Bounds on the magnetization curve of the spin-1/2 Heisenberg antiferromagnet on the bilayer Lieb lattice, J = (1/2, 2/3, 1)

Spins 1/2 sit on the infinite bilayer Lieb lattice. Its 2D cell has six sites (A1, A2, B1 to B4), and B1(0,1) is B1 shifted by (0,1) cells. Each cell's eleven bonds form three symmetry classes:
class 1, J₁ = 1/2: A1–B1, A1–B1(0,1), A1–B3, A1–B3(−1,0), A2–B2, A2–B2(0,1), A2–B4, A2–B4(−1,0) (in a layer, making separate nets)
class 2, J₂ = 2/3: A1–A2 (rungs, making dimers)
class 3, J₃ = 1: B1–B2, B3–B4 (rungs, making dimers)
H = Σ J Sᵢ·Sⱼ − h Σ Sᶻᵢ counts each bond once, with ħ = 1. Bound the ground-state energy per site e at every h ≥ 0, and the field h* at which all spins become polarized.

Decimal bounds and ranges are rounded outwards (lower ends down, upper ends up). Gaps and the trial energy's size come from the rounded bounds.

Let c₁, c₂, c₃ be the mean of ⟨S·S⟩ over each class, and m that of ⟨Sᶻ⟩, which by site letter is m = (1/3)m(A) + (2/3)m(B). Then e = (2/3)c₁ + (1/9)c₂ + (1/3)c₃ − hm. A piece with total spin T has Tᶻ ≤ T, so any rising line under its levels, plotted against T, is an operator inequality in Tᶻ. Averaged over the piece's symmetry copies, it holds for these means in any state. S₁, S₂, … are a piece's spins as listed, and a sum of spins shares its letter with its quantum number.

The bond A1–B1 has levels −3/4, 1/4 at T = 0, 1, so c₁ ≥ max[−3/4, m(A) + m(B) − 3/4].
The bond A1–A2 likewise gives c₂ ≥ max[−3/4, 2m(A) − 3/4].
The bond B1–B2 likewise gives c₃ ≥ max[−3/4, 2m(B) − 3/4].
(a) On the four-arm star {A1, B1, B3, B1(0,1), B3(−1,0)}, K = S₂+S₃+S₄+S₅ and T = S₁+K give S₁·K = (1/2)T(T+1) − (1/2)K(K+1) − 3/8. Its lowest level for each T is −1, −3/2, 1 at T = 1/2, 3/2, 5/2, and Tᶻ averages to m(A) + 4m(B). So
  4c₁ ≥ max[−3/2, (5/2)m(A) + 10m(B) − 21/4].
(b) On the square {A1, B2, A2, B1} (opposite corners first), K = S₁+S₂, L = S₃+S₄ and T = K+L give K·L = (1/2)T(T+1) − (1/2)L(L+1) − (1/2)K(K+1). Its lowest level for each T is −2, −1, 1 at T = 0, 1, 2, and Tᶻ averages to 2m(A) + 2m(B). So
  2c₁ + c₂ + c₃ ≥ max[−2, 2m(A) + 2m(B) − 2, 4m(A) + 4m(B) − 3].
(c) On the three-arm star {B1, A1, B2, A1(0,−1)}, K = S₂+S₃+S₄ and T = S₁+K give S₁·K = (1/2)T(T+1) − (1/2)K(K+1) − 3/8. Its lowest level for each T is −3/4, −5/4, 3/4 at T = 0, 1, 2, and Tᶻ averages to 2m(A) + 2m(B). So
  2c₁ + c₃ ≥ max[−5/4, 4m(A) + 4m(B) − 13/4].

Minimizing e under these, with c₁ ≤ 1/4, c₂ ≤ 1/4, c₃ ≤ 1/4, |m(A)| ≤ 1/2 and |m(B)| ≤ 1/2, gives a broken line:
h | optimal c₁, c₂, c₃ | optimal m(A), m(B) | e ≥
0 to 2/3 | −3/8, −3/4, −1/2 | −1/8, 1/8 | −1/2 − (1/24)h
2/3 to 4/3 | −3/8, 0, −1/2 | 1/4, 1/8 | −5/12 − (1/6)h
4/3 to 17/9 | −3/8, −1/2, 0 | 0, 3/8 | −11/36 − (1/4)h
17/9 to 22/9 | −1/4, −11/20, 1/20 | 1/10, 2/5 | −19/90 − (3/10)h
above 22/9 | 1/4, 1/4, 1/4 | 1/2, 1/2 | 5/18 − (1/2)h
As e is concave in h, and its slope is at least −1/2, only the corners need proof, each by a positive combination of the inequalities:
  h = 0: e = (1/9)(2c₁ + c₂ + c₃) + (2/9)(2c₁ + c₃) ≥ −2/9 − 5/18 = −1/2
  h = 2/3: e = (1/9)(c₃ − 2m(B)) + (2/9)c₁ + (1/9)(2c₁ + c₂ + c₃ − 2m(A) − 2m(B)) + (1/9)(2c₁ + c₃) ≥ −1/12 − 1/12 − 2/9 − 5/36 = −19/36
  h = 4/3: e = (2/9)(c₁ − m(A) − m(B)) + (2/9)(c₃ − 2m(B)) + (2/9)c₁ + (1/9)(2c₁ + c₂ + c₃ − 2m(A) − 2m(B)) ≥ −1/6 − 1/6 − 1/12 − 2/9 = −23/36
  h = 17/9: e = (28/81)(c₁ − m(A) − m(B)) + (2/9)(c₃ − 2m(B)) + (1/81)(8c₁ − 5m(A) − 20m(B)) + (1/9)(2c₁ + c₂ + c₃ − 2m(A) − 2m(B)) ≥ −7/27 − 1/6 − 7/54 − 2/9 = −7/9
  h = 22/9: e = (38/81)(c₁ − m(A) − m(B)) + (1/9)(c₂ − 2m(A)) + (1/3)(c₃ − 2m(B)) + (2/81)(8c₁ − 5m(A) − 20m(B)) ≥ −19/54 − 1/12 − 1/4 − 7/27 = −17/18

Trial states give upper bounds. In the cone state the spins have azimuth 0° at A1, 180° at A2, 180° at B1, 0° at B2, 180° at B3, 0° at B4 in every cell, and one polar angle θ. So e ≤ −(5/18) sin²θ + (5/18) cos²θ − (1/2)h cos θ, which is least at cos θ = (9/20)h, up to 1.
State 1 has A1, B2 and B4 down and the rest up: c₁ = −1/4, c₂ = −1/4, c₃ = −1/4 and m = 0, so e ≤ −5/18.
State 2 has all spins up: c₁ = 1/4, c₂ = 1/4, c₃ = 1/4 and m = 1/2, so e ≤ 5/18 − (1/2)h.

The pieces are added one at a time below. Gaps are relative to 0.277, the size of the trial energy at h = 0. The last column is what the inequalities allow once e is at most the trial energy, before that is rounded.
h | e ≥ from bonds | with (a) | with (b) | with (c) | e ≤ | gap | m over its saturated value
0 | −0.834 | −0.584 | −0.556 | −0.500 | −0.277 (state 1) | 81% | ≤ 0.53
0.5 | −0.834 | −0.584 | −0.556 | −0.521 | −0.305 (cone) | 78% | ≤ 0.66
1 | −0.834 | −0.625 | −0.598 | −0.584 | −0.390 (cone) | 70% | ≤ 0.77
1.5 | −0.834 | −0.709 | −0.681 | −0.681 | −0.530 (cone) | 55% | 0.04 to 0.88
2 | −0.834 | −0.834 | −0.812 | −0.812 | −0.727 (cone) | 31% | 0.30 to 0.98

Above h = 22/9 the lower bound equals the polarized state's energy, so h* ≤ 22/9. The cone is lower than that state up to h = 20/9. Small tilts εu, with u = −3, 3, 2, −2, 2, −2 on A1, A2, B1, B2, B3, B4, do better. As Σ(uᵢ − uⱼ)² is 200, 36 and 32 by class, they change a cell's energy by ε²/2 times hΣSᵢuᵢ² − ΣJSᵢSⱼ(uᵢ − uⱼ)² = 17h − 39, which is negative for h < 39/17. So 2.294 ≤ h* ≤ 2.445.